Testing seven moments of three qubits

X, Y, Z are Pauli matrices. Does any state have these means?
  (a) ⟨X₁Z₂⟩ = 0.1, ⟨X₁Z₃⟩ = 0.4, ⟨Y₁Y₂⟩ = −0.7, ⟨Z₁X₂⟩ = 0.6, ⟨Z₂Z₃⟩ = 0.4, ⟨X₁Z₂X₃⟩ = 0.4, ⟨Y₁X₂Y₃⟩ = −0.4
  (b) ⟨X₁Z₂⟩ = 0.4, ⟨X₁Z₃⟩ = 0.3, ⟨Y₁Y₂⟩ = 0.1, ⟨Z₁X₂⟩ = 0.1, ⟨Z₂Z₃⟩ = 0.5, ⟨X₁Z₂X₃⟩ = 0.5, ⟨Y₁X₂Y₃⟩ = −0.9
  (c) ⟨X₁Z₂⟩ = 0.6, ⟨X₁Z₃⟩ = 0.4, ⟨Y₁Y₂⟩ = 0, ⟨Z₁X₂⟩ = 0.2, ⟨Z₂Z₃⟩ = 0.9, ⟨X₁Z₂X₃⟩ = −0.4, ⟨Y₁X₂Y₃⟩ = 0.5
  (d) ⟨X₁Z₂⟩ = −0.5, ⟨X₁Z₃⟩ = −0.2, ⟨Y₁Y₂⟩ = 0.4, ⟨Z₁X₂⟩ = 0.1, ⟨Z₂Z₃⟩ = 0.8, ⟨X₁Z₂X₃⟩ = −0.2, ⟨Y₁X₂Y₃⟩ = 0.7

(a) For A = x₁ + x₂·X₁Z₂ + x₃·Y₁Y₂ + x₄·X₁Z₃ + x₅·iZ₂Y₃ with real x, every state has ⟨A†A⟩ = xᵀMx ≥ 0. Here Mᵢⱼ is the real part of ⟨Oᵢ†Oⱼ⟩, for the operators O in A:
  M₁₁ = 1; M₁₂ = ⟨X₁Z₂⟩; M₁₃ = ⟨Y₁Y₂⟩; M₁₄ = ⟨X₁Z₃⟩; M₁₅ = 0
  M₂₂ = 1; M₂₃ = ⟨Z₁X₂⟩; M₂₄ = ⟨Z₂Z₃⟩; M₂₅ = 0
  M₃₃ = 1; M₃₄ = 0; M₃₅ = −⟨Y₁X₂Y₃⟩
  M₄₄ = 1; M₄₅ = ⟨X₁Z₂X₃⟩
  M₅₅ = 1
With the given numbers, M = [[1, 0.1, −0.7, 0.4, 0], [0.1, 1, 0.6, 0.4, 0], [−0.7, 0.6, 1, 0, 0.4], [0.4, 0.4, 0, 1, 0.4], [0, 0, 0.4, 0.4, 1]]. No principal 2 × 2 minor is negative. Completing squares,
  10xᵀMx = (2/5)(2x₃ + 2x₄ + 5x₅)² + (1/10)(10x₁ + x₂ − 7x₃ + 4x₄)² + (2/85)(9x₂ + 3x₃ + 17x₄)² + (1/95030)(1031x₂ + 559x₃)² − (1784/559)x₂².

The squared forms are independent, so a negative coefficient makes xᵀMx negative for some x, and no state has these means. For example, A = 2 − 2X₁Z₂ + 3Y₁Y₂ + X₁Z₃ − iZ₂Y₃ demands 19 − 8⟨X₁Z₂⟩ + 12⟨Y₁Y₂⟩ + 4⟨X₁Z₃⟩ − 12⟨Z₁X₂⟩ − 4⟨Z₂Z₃⟩ + 6⟨Y₁X₂Y₃⟩ − 2⟨X₁Z₂X₃⟩ ≥ 0, but 19 − 8·0.1 + 12·(−0.7) + 4·0.4 − 12·0.6 − 4·0.4 + 6·(−0.4) − 2·0.4 = −0.6.

(b) With the given numbers, M = [[1, 0.4, 0.1, 0.3, 0], [0.4, 1, 0.1, 0.5, 0], [0.1, 0.1, 1, 0, 0.9], [0.3, 0.5, 0, 1, 0.5], [0, 0, 0.9, 0.5, 1]]. Completing squares,
  10xᵀMx = (1/10)(9x₃ + 5x₄ + 10x₅)² + (1/10)(10x₁ + 4x₂ + x₃ + 3x₄)² + (1/5)(x₂ + 3x₃ − 8x₄)² + (1/205)(41x₂ + 27x₄)² − (400/41)x₄².

No state has these means: A = X₁Z₂ − 2Y₁Y₂ − X₁Z₃ + 2iZ₂Y₃ demands 10 − 4⟨Z₁X₂⟩ − 2⟨Z₂Z₃⟩ + 8⟨Y₁X₂Y₃⟩ − 4⟨X₁Z₂X₃⟩ ≥ 0, but 10 − 4·0.1 − 2·0.5 + 8·(−0.9) − 4·0.5 = −0.6.

(c) With the given numbers, M = [[1, 0.6, 0, 0.4, 0], [0.6, 1, 0.2, 0.9, 0], [0, 0.2, 1, 0, −0.5], [0.4, 0.9, 0, 1, −0.4], [0, 0, −0.5, −0.4, 1]]. Completing squares,
  10xᵀMx = (2/5)(5x₁ + 3x₂ + 2x₄)² + (1/10)(2x₂ + 10x₃ − 5x₅)² + (1/30)(2x₂ − 8x₄ + 15x₅)² + (1/1320)(88x₂ + 107x₄)² − (1059/440)x₄².

No state has these means: A = 2X₁Z₂ − Y₁Y₂ − 2X₁Z₃ − iZ₂Y₃ demands 10 − 4⟨Z₁X₂⟩ − 8⟨Z₂Z₃⟩ − 2⟨Y₁X₂Y₃⟩ + 4⟨X₁Z₂X₃⟩ ≥ 0, but 10 − 4·0.2 − 8·0.9 − 2·0.5 + 4·(−0.4) = −0.6.

(d) With the given numbers, M = [[1, −0.5, 0.4, −0.2, 0], [−0.5, 1, 0.1, 0.8, 0], [0.4, 0.1, 1, 0, −0.7], [−0.2, 0.8, 0, 1, −0.2], [0, 0, −0.7, −0.2, 1]]. Completing squares,
  10xᵀMx = (1/10)(−7x₃ − 2x₄ + 10x₅)² + (1/10)(10x₁ − 5x₂ + 4x₃ − 2x₄)² + (1/30)(15x₂ + 6x₃ + 14x₄)² + (1/230)(23x₃ − 34x₄)² − (814/345)x₄².

No state has these means: A = 2 + 3X₁Z₂ − 2Y₁Y₂ − 2X₁Z₃ − 2iZ₂Y₃ demands 25 + 12⟨X₁Z₂⟩ − 8⟨Y₁Y₂⟩ − 8⟨X₁Z₃⟩ − 12⟨Z₁X₂⟩ − 12⟨Z₂Z₃⟩ − 8⟨Y₁X₂Y₃⟩ + 8⟨X₁Z₂X₃⟩ ≥ 0, but 25 + 12·(−0.5) − 8·0.4 − 8·(−0.2) − 12·0.1 − 12·0.8 − 8·0.7 + 8·(−0.2) = −0.6.